Proving Temple's hypothesis for ¹A₁, ³A₁ and ³B₂ in Li₂H₂⁶⁺ (triangle with a tail, R = 1.25 bohr)

Two electrons move in the continuum around fixed nuclei: H(1), H(2) and Li(1) form an equilateral triangle of side R, and Li(2) is a distance R beyond Li(1), on the line from the triangle's centre, where R = 1.25. In atomic units Ĥ = h₁ + h₂ + 1/r₁₂, with h = −∇²/2 − 1/r_H(1) − 1/r_H(2) − 3/r_Li(1) − 3/r_Li(2). Energies omit the nuclear repulsion, 1/1.25 + 2·3/1.25 + 9/1.25 + 2·3/2.4148 ≈ 15.285. The point group is C2v, with H(1) at (0, 0.63, −1.28), H(2) at (0, −0.63, −1.28), Li(1) at (0, 0, −0.20) and Li(2) at (0, 0, 1.05). In each of the sectors ¹A₁ (totally symmetric), ³A₁ and ³B₂ (transforming like y), the levels are E₀ ≤ E₁ ≤ …, with each multiplet counted once. How much repulsion must a bound on E₁ keep for Temple's inequality to bound E₀?

Bounds are rounded outwards (lower ones and ρ down, upper ones up). Gaps and widths come from the printed numbers, and the gaps are rounded up.

For a normalized ψ of K symmetrized correlated Gaussians, λ = ⟨Ĥ⟩ is an upper bound and r = (Ĥ − λ)ψ is the residual. If λ < ρ ≤ E₁, then (Ĥ − E₀)(Ĥ − ρ) ≥ 0, which gives Temple's E₀ ≥ λ − ‖r‖²/(ρ − λ). Even with half its kinetic energy, h is certified to stay above −14.3. So with T the electrons' kinetic energy and any s > 0, Ĥ + c ≥ (T + s)/2 for c = 28.6 + s/2. Dividing the product by Ĥ + c discounts the residual's short wavelengths, and gives the weighted bound E₀ ≥ λ − μ(ρ + c)/(ρ − λ) for a certified μ ≥ 2⟨r|(T + s)⁻¹|r⟩. Both norms are rounded up far enough to cover the rounding of λ.

The states of h below −1.59 are counted by the eigenvalues above 1 of its Birman–Schwinger kernel. Expanding that in 2024 Sturmians, with a bound on the rest, shows that eigenvalue number 28 is at most 0.983, so there are only 27: 12×a₁ + 6×b₂ + 6×b₁ + 3×a₂. Gaussian orbitals |i⟩ approximate those, and 3×b₂ + 6×a₁ + 3×b₁ + a₂ more, marked °, allow for correlation. Bounds on their residuals prove h ≥ Σ eᵢ|i⟩⟨i| − 1.59(1 − P), where P projects on all 40. These are the main ones used below, with their radius about the centre of charge, their mean inverse distance from each kind of centre (which shows where they sit) and their e:

orbital | √⟨r²⟩ | ⟨1/r_H(1)⟩ | ⟨1/r_Li(1)⟩ | ⟨1/r_Li(2)⟩ | e
1a₁ | 0.697 | 0.71 | 2.58 | 1.24 | −8.685
2a₁ | 1.07 | 0.53 | 1.37 | 2.62 | −7.443
3a₁ | 1.44 | 1.22 | 1.06 | 0.59 | −4.618
1b₂ | 1.26 | 0.72 | 1.01 | 0.74 | −4.440
4a₁ | 1.5 | 0.53 | 0.98 | 0.88 | −3.579
2b₂ | 1.6 | 0.79 | 0.71 | 0.75 | −3.421
5a₁ | 2.0 | 0.43 | 0.66 | 0.92 | −3.121
7a₁ | 2.3 | 0.66 | 0.66 | 0.60 | −2.493
3b₂ | 2.3 | 0.54 | 0.66 | 0.53 | −2.484
8a₁ | 2.6 | 0.57 | 0.57 | 0.46 | −2.274
5b₂ | 3.1 | 0.41 | 0.42 | 0.43 | −1.872
13a₁° | 1.9 | 0.64 | 1.30 | 1.55 | −1.353
9b₂° | 2.2 | 0.66 | 0.74 | 1.01 | −0.723

Without repulsion a configuration has its bare energy, the sum of its e. A state with an electron outside P is only known to lie above −8.685 − 1.59 = −10.275, a ceiling on every bound from these orbitals. Bazley's projection restores part of the repulsion: by Cauchy–Schwarz, 1/r₁₂ is at least the operator that is (Q r₁₂ Q)⁻¹ on a set Q of configurations and 0 elsewhere, so that replacement lowers every level. A bound is set either by an eigenvalue of the matrix inside Q or by something left outside. Q starts from the lowest two configurations. Each later step adds the lowest one outside if that holds the bound down, and otherwise the one that gains most at that step. The first few give a certificate: with their bare energies D on a diagonal and a rounded matrix M ≥ Q r₁₂ Q, completing squares in D + M⁻¹ − x leaves as many negative ones as there are eigenvalues below x. That is done with the exact M⁻¹ and shown rounded, without terms under 0.0005, and rounding M and x can leave it a little below the table's row for the same configurations. The conclusions use each table's last row, and not these short certificates. Each table also shows how far below λ the two bounds on E₀ fall with that ρ, rounded up.

¹A₁ has 18·19/2 (a₁⊗a₁) + 9·10/2 (b₂⊗b₂) + 9·10/2 (b₁⊗b₁) + 4·5/2 (a₂⊗a₂) = 271 configurations. With K = 256 (84 s), λ = −15.993145, ‖r‖² = 0.663, s = 5, c = 31.1 and μ = 9.95×10⁻⁶.

added to Q | its bare energy | ρ set by | ρ | ρ − λ | Temple gap | weighted gap
nothing |  | 1a₁ 2a₁ | −16.128 | −0.134855 | no bound | no bound
(1a₁)² | −8.685 − 8.685 = −17.370 | 1a₁ 2a₁ | −16.128 | −0.134855 | no bound | no bound
1a₁ 2a₁ | −8.685 − 7.443 = −16.128 | Q's matrix | −14.919 | 1.074145 | 0.618 | 0.000150
1a₁ 5a₁ | −8.685 − 3.121 = −11.806 | Q's matrix | −14.897 | 1.096145 | 0.605 | 0.000148
2a₁ 4a₁ | −7.443 − 3.579 = −11.022 | (2a₁)² | −14.886 | 1.107145 | 0.599 | 0.000146
(2a₁)² | −7.443 − 7.443 = −14.886 | Q's matrix | −14.880 | 1.113145 | 0.596 | 0.000145
1a₁ 4a₁ | −8.685 − 3.579 = −12.264 | Q's matrix | −14.865 | 1.128145 | 0.588 | 0.000144
all 271 |  | Q's matrix | −14.726 | 1.267145 | 0.524 | 0.000129

In this order it takes two configurations to lift ρ above λ. For the first three, with x = −14.899:

rows of M | rows of M⁻¹, to four decimals | diagonal of D + M⁻¹ − x
0.878  −0.191  0.068 | 1.1941  0.2484  −0.0139 | −1.2769
−0.191  0.906  −0.217 | 0.2484  1.1854  0.1222 | −0.0436
0.068  −0.217  1.967 | −0.0139  0.1222  0.5223 | 3.6153

The quadratic form is about 3.615(v₃ − 0.004v₁ + 0.034v₂)² − 1.277(v₁ − 0.195v₂)² + 0.0008v₂². Outside Q nothing is below (2a₁)² at −14.886, so E₁ ≥ −14.899, against the table's −14.897.

³A₁ has 18·17/2 (a₁⊗a₁) + 9·8/2 (b₂⊗b₂) + 9·8/2 (b₁⊗b₁) + 4·3/2 (a₂⊗a₂) = 231 configurations. With K = 256 (87 s), λ = −15.3144215, ‖r‖² = 0.473, s = 5, c = 31.1 and μ = 5.27×10⁻⁶.

added to Q | its bare energy | ρ set by | ρ | ρ − λ | Temple gap | weighted gap
nothing |  | 1a₁ 3a₁ | −13.303 | 2.0114215 | 0.236 | 0.0000467
1a₁ 2a₁ | −8.685 − 7.443 = −16.128 | 1a₁ 3a₁ | −13.303 | 2.0114215 | 0.236 | 0.0000467
1a₁ 3a₁ | −8.685 − 4.618 = −13.303 | Q's matrix | −12.653 | 2.6614215 | 0.178 | 0.0000366
1a₁ 7a₁ | −8.685 − 2.493 = −11.178 | Q's matrix | −12.641 | 2.6734215 | 0.177 | 0.0000364
2a₁ 3a₁ | −7.443 − 4.618 = −12.061 | Q's matrix | −12.631 | 2.6834215 | 0.177 | 0.0000363
1a₁ 13a₁° | −8.685 − 1.353 = −10.038 | Q's matrix | −12.624 | 2.6904215 | 0.176 | 0.0000362
1a₁ 8a₁ | −8.685 − 2.274 = −10.959 | Q's matrix | −12.620 | 2.6944215 | 0.176 | 0.0000362
all 231 |  | Q's matrix | −12.586 | 2.7284215 | 0.174 | 0.0000358

Dropping the repulsion already gives ρ > λ. For the first three, with x = −12.642:

rows of M | rows of M⁻¹, to four decimals | diagonal of D + M⁻¹ − x
1.374  −0.049  −0.030 | 0.7290  0.0256  0.0132 | −2.7570
−0.049  1.541  −0.280 | 0.0256  0.6652  0.0851 | 0.0042
−0.030  −0.280  2.198 | 0.0132  0.0851  0.4660 | 1.9300

The quadratic form is about −2.757(v₁ − 0.009v₂ − 0.005v₃)² + 1.930(v₃ + 0.044v₂)² + 0.0007v₂². Outside Q nothing is below 1a₁ 4a₁ at −12.264, so E₁ ≥ −12.642, against the table's −12.641.

³B₂ has 18·9 (a₁⊗b₂) + 9·4 (b₁⊗a₂) = 198 configurations. With K = 256 (85 s), λ = −12.31641, ‖r‖² = 0.485, s = 5, c = 31.1 and μ = 5.19×10⁻⁵.

added to Q | its bare energy | ρ set by | ρ | ρ − λ | Temple gap | weighted gap
nothing |  | 1a₁ 2b₂ | −12.106 | 0.21041 | 2.31 | 0.00469
1a₁ 1b₂ | −8.685 − 4.440 = −13.125 | 1a₁ 2b₂ | −12.106 | 0.21041 | 2.31 | 0.00469
1a₁ 2b₂ | −8.685 − 3.421 = −12.106 | 2a₁ 1b₂ | −11.883 | 0.43341 | 1.12 | 0.00231
2a₁ 1b₂ | −7.443 − 4.440 = −11.883 | Q's matrix | −11.519 | 0.79741 | 0.609 | 0.00128
1a₁ 5b₂ | −8.685 − 1.872 = −10.557 | Q's matrix | −11.506 | 0.81041 | 0.599 | 0.00126
1a₁ 9b₂° | −8.685 − 0.723 = −9.408 | Q's matrix | −11.496 | 0.82041 | 0.592 | 0.00125
2a₁ 3b₂ | −7.443 − 2.484 = −9.927 | Q's matrix | −11.491 | 0.82541 | 0.588 | 0.00124
all 198 |  | Q's matrix | −11.473 | 0.84341 | 0.576 | 0.00121

Dropping the repulsion already gives ρ > λ. For the first three, with x = −11.52:

rows of M | rows of M⁻¹, to four decimals | diagonal of D + M⁻¹ − x
1.405  −0.046  0.127 | 0.7173  0.0143  −0.0562 | −0.8877
−0.046  1.686  −0.159 | 0.0143  0.5991  0.0591 | 0.0131
0.127  −0.159  1.580 | −0.0562  0.0591  0.6434 | 0.2804

The quadratic form is about −0.888(v₁ − 0.016v₂ + 0.063v₃)² + 0.284(v₃ + 0.205v₂)² + 0.0014v₂². Outside Q nothing is below 1a₁ 3b₂ at −11.169, so E₁ ≥ −11.52, against the table's −11.519.

Below, E₀ is enclosed by λ and the smallest gap. Separate Ritz calculations bound E₁ from above. The width of E₀'s enclosure is given relative to the ionization energy (the ion's ground energy, from a separate trial function, less this level's upper bound: −8.676 + 15.993 = 7.317 for ¹A₁, −8.676 + 15.314 = 6.638 for ³A₁, −8.676 + 12.316 = 3.640 for ³B₂).

sector | leading configurations of E₀ → E₁ (uncertified) | E₀ | width | E₁ | E₁ − E₀
¹A₁ | (1a₁)² (89%) → 1a₁ 2a₁ (87%) | [−15.993274, −15.993145] | 0.0018% | [−14.726, −14.589] | [1.267, 1.405]
³A₁ | 1a₁ 2a₁ (over 99%) → 1a₁ 3a₁ (97%) | [−15.3144573, −15.3144215] | 0.00054% | [−12.586, −12.562] | [2.728, 2.753]
³B₂ | 1a₁ 1b₂ (98%) → 1a₁ 2b₂ (93%) | [−12.31762, −12.31641] | 0.033% | [−11.473, −11.444] | [0.843, 0.874]

The second Ritz value of ψ's Gaussians, −12.541 in ³A₁ and −11.440 in ³B₂, is above E₁ and would be a false ρ. The lowest triplet is ³A₁, as the same methods give ³B₂ ≥ −12.31762, ³B₁ ≥ −12.212 and ³A₂ ≥ −10.807.